An electron around a charged core in a ring with a Robin wall: local-energy bounds

In effective atomic units, H = −½∇² − 1/r acts in the 2D continuum region 1 < r < 3, with ∂ψ/∂r = ½ψ at r = 1 and ψ = 0 at r = 3. States go as e^(imφ). Bound E, the lowest level with m = −2, from both sides. Levels are counted within that sector.

Bounds, including intermediate ones, are rounded outwards (lower ones down, upper ones up). Gaps and shortfalls come from the printed numbers.

Since −1/r ≥ −1, and the lowest level without it is at least 1.358, E ≥ 0.3580.

Put r = 1 + 2x and write the radial function as f(x). On 0 < x < 1,
  Hf = [−(1 + 4x + 4x²)f″ − (2 + 4x)f′ + (8 − 16x)f]/(8 + 32x + 32x²).
The boundary conditions are f′(0) = f(0) and f(1) = 0. If f > 0 inside, E lies between the extremes of the local energy e = Hf/f (Barta). For e to stay finite, f needs f″(1) = −(2/3)f′(1).

For f = a₀ + a₁x + a₂x² + a₃x³ that means a₀ − a₁ = 0, a₀ + a₁ + a₂ + a₃ = 0 and a₁ + 5a₂ + 12a₃ = 0, so f = 7 + 7x − 23x² + 9x³ = (1 − x)(7 + 14x − 9x²). Then e = (44 + 113x + 14x² + 72x³)/(28 + 168x + 300x² + 80x³ − 144x⁴), which is least near x = 0.80 and greatest at x = 0, so 0.53 ≤ E ≤ 11/7.

Degree 5 allows:
  f = (1 − x)(9 + 18x + 17x² − 33x³ + 10x⁴) = 9 + 9x − x² − 50x³ + 43x⁴ − 10x⁵,
  f′ = 9 − 2x − 150x² + 172x³ − 50x⁴,
  f″ = −2 − 300x + 516x² − 200x³,
  (8 + 32x + 32x²)·Hf = 56 + 204x + 848x² − 792x³ − 708x⁴ + 232x⁵ + 160x⁶,
  e = (14 + 65x + 277x² + 79x³ − 98x⁴ − 40x⁵)/(18 + 108x + 250x² + 214x³ − 108x⁴ − 184x⁵ + 80x⁶).
Expand both polynomials in x^j(1 − x)^(6 − j):
j | numerator | denominator | ratio
0 | 14 | 18 | 0.778
1 | 149 | 216 | 0.690
2 | 812 | 1060 | 0.766
3 | 2117 | 2654 | 0.798
4 | 2661 | 3384 | 0.786
5 | 1518 | 1890 | 0.803
6 | 297 | 378 | 0.786
The denominators are positive, so f has no other zero and e is a weighted mean of the ratios. Rows 1 and 5, rounded outwards, prove 0.689 ≤ E ≤ 0.804. Subdivision sharpens that to 0.740 ≤ E ≤ 0.794, with e least near x = 0.09.

The next level in the sector is Δ ≈ 2.60 higher. Polynomials fitted to flatten e about a numerical solution's energy, checked exactly, give:
degree | lower | upper | gap/Δ | seconds
5 | 0.754 | 0.802 | 0.018 | 0.007
7 | 0.769 | 0.782 | 0.0050 | 0.01
9 | 0.7744 | 0.7762 | 6.9e-4 | 0.01
11 | 0.77521 | 0.77543 | 8.5e-5 | 0.02
14 | 0.7753148 | 0.7753224 | 2.9e-6 | 0.03
17 | 0.77531845 | 0.77531871 | 1.0e-7 | 0.04

At E ≈ 0.7753 the eigenfunction's series begins 1 + x − 0.101x² − 6.97x³ + 12.1x⁴ − 22.9x⁵, and f/9 begins 1 + x − 0.111x² − 5.56x³ + 4.78x⁴ − 1.11x⁵. The printed f of degree 5 has ⟨r⟩ ≈ 1.801, against 1.796 for the eigenfunction (both uncertified). Its bounds are 0.021 Δ apart, while its mean energy is only 3.9e-5 Δ above E (from unrounded values). The comparison bound falls short of the best upper bound by 0.16 Δ (potential's minimum).

The sector's lowest level of H + gr² is concave in g, with slope ⟨r²⟩. Local-energy bounds put it above 0.80925 at g = 0.01, above 0.74119 at g = −0.01 and below 0.77532 at g = 0. The two chords give 3.393 ≤ ⟨r²⟩ ≤ 3.413.